Rabi model: bounds on ⟨a†a⟩

A doublet (σz = ±1, σ₊ = σ₋† = |↑⟩⟨↓|) couples to an untruncated oscillator a. In units of a's quantum,
H = a†a + 0.5σz + 0.8(a + a†)(σ₊ + σ₋).
Enclose ⟨a†a⟩ in the lowest of the states that H connects to |0,↓⟩ (no quanta).

Bounds are rounded outwards (lower ones down, upper ones up), and pivots are rounded down. Widths come from the printed numbers.

aσ₊ annihilates |0,↓⟩, and a†σ₊ and a†σ₋ alternately generate |0,↓⟩, |1,↑⟩, |2,↓⟩, |3,↑⟩, |4,↓⟩, …. In this chain d(n) = ⟨n|H|n⟩ and β(n) = ⟨n−1|H|n⟩², counting sites from 0.
|2j,↓⟩: d(2j) = 2j − 0.5, β(2j) = 0.64(2j).
|2j+1,↑⟩: d(2j+1) = (2j+1) + 0.5 = 2j + 1.5, β(2j+1) = 0.64(2j+1).
Thus d = −0.5, 1.5, 1.5, 3.5, 3.5, 5.5, 5.5, 7.5, … and β = 0, 0.64, 1.28, 1.92, 2.56, 3.2, 3.84, 4.48, ….

The lowest state is a trial state for H + εa†a, whose lowest level therefore obeys E(ε) ≤ E(0) + ε⟨a†a⟩. So E(0) is needed from above, and E(±ε) from below. The state ψ = (100, −47, 29, −11, 4, −1) has Σψ² = 13188 and Σdψ² = −5000 + 3313.5 + 1261.5 + 423.5 + 56 + 5.5 = 60, and the links subtract 2(4700√0.64 + 1363√1.28 + 319√1.92 + 44√2.56 + 4√3.2) ≥ 11643.2, so ⟨H⟩ ≤ (60 − 11643.2)/13188 ≤ −0.8783. Its own value of a†a, (2209 + 1682 + 363 + 64 + 5)/13188 ≈ 0.328, is no bound.

For ε = 0.05, d(2j) = 2.1j − 0.5 and d(2j+1) = 2.1j + 1.55. For any weight q > 0, a link can lower the energy by at most qψ(n)² + (β/q)ψ(n−1)², by a completed square. So H ≥ diag R, with R(n) = d(n) − q(n) − β(n+1)/q(n+1) and q(0) = 0. The weights q(2j) = 0.8(2j) and q(2j+1) = 0.8(2j+1) give
R(2j) = 2.1j − 0.5 − 0.8(2j) − 0.8 = 0.5j − 1.3,
R(2j+1) = 2.1j + 1.55 − 0.8(2j+1) − 0.8 = 0.5j − 0.05.
Beyond site 5, R(n) ≥ R(6) = 0.2 ≥ x = −0.8632, so there the pivots of H − x, eliminated inwards by p(n) = d(n) − x − β(n+1)/p(n+1), are at least q(n). From q(6) = 4.8, rounding down:
p(5): 6.6132 − 3.84/4.8 → 5.8132
p(4): 4.5632 − 3.2/5.8132 → 4.0127
p(3): 4.5132 − 2.56/4.0127 → 3.8752
p(2): 2.4632 − 1.92/3.8752 → 1.9677
p(1): 2.4132 − 1.28/1.9677 → 1.7626
p(0): 0.3632 − 0.64/1.7626 → 0.0001
All are positive, so E(0.05) ≥ −0.8632.

For ε = −0.05, d(2j) = 1.9j − 0.5 and d(2j+1) = 1.9j + 1.45. The same q gives R(2j) = 0.3j − 1.3 and R(2j+1) = 0.3j − 0.15. Beyond site 5, R(n) ≥ R(6) = −0.4 ≥ x = −0.8962, and from q(6) = 4.8:
p(5): 6.1462 − 3.84/4.8 → 5.3462
p(4): 4.1962 − 3.2/5.3462 → 3.5976
p(3): 4.2462 − 2.56/3.5976 → 3.5346
p(2): 2.2962 − 1.92/3.5346 → 1.7529
p(1): 2.3462 − 1.28/1.7529 → 1.6159
p(0): 0.3962 − 0.64/1.6159 → 0.0001
So E(−0.05) ≥ −0.8962.

Hence ⟨a†a⟩ ≥ (−0.8632 + 0.8783)/0.05 = 0.302 and ⟨a†a⟩ ≤ (−0.8783 + 0.8962)/0.05 = 0.358. With more digits in the energies, and ⟨a†a⟩ ≈ 0.328 as the scale:
last site kept | ε | lower | upper | width/⟨a†a⟩
2 | ±0.1 | −0.14 | 0.88 | 3.1
2 | ±0.01 | −4.28 | 5.01 | 28
2 | ±0.001 | −46.1 | 46.8 | 283
5 | ±0.1 | 0.291 | 0.377 | 0.26
5 | ±0.01 | 0.313 | 0.344 | 0.095
5 | ±0.001 | 0.21 | 0.44 | 0.70
10 | ±0.1 | 0.292 | 0.376 | 0.26
10 | ±0.01 | 0.3241 | 0.3324 | 0.025
10 | ±0.001 | 0.32779 | 0.32861 | 0.0025

The curvature −E″(0) ≈ 0.81 adds about 0.81|ε| to the width at small ε, while errors in the energies are divided by |ε|. From the row with last site 10 and ε = ±0.001, 0.32779 ≤ ⟨a†a⟩ ≤ 0.32861.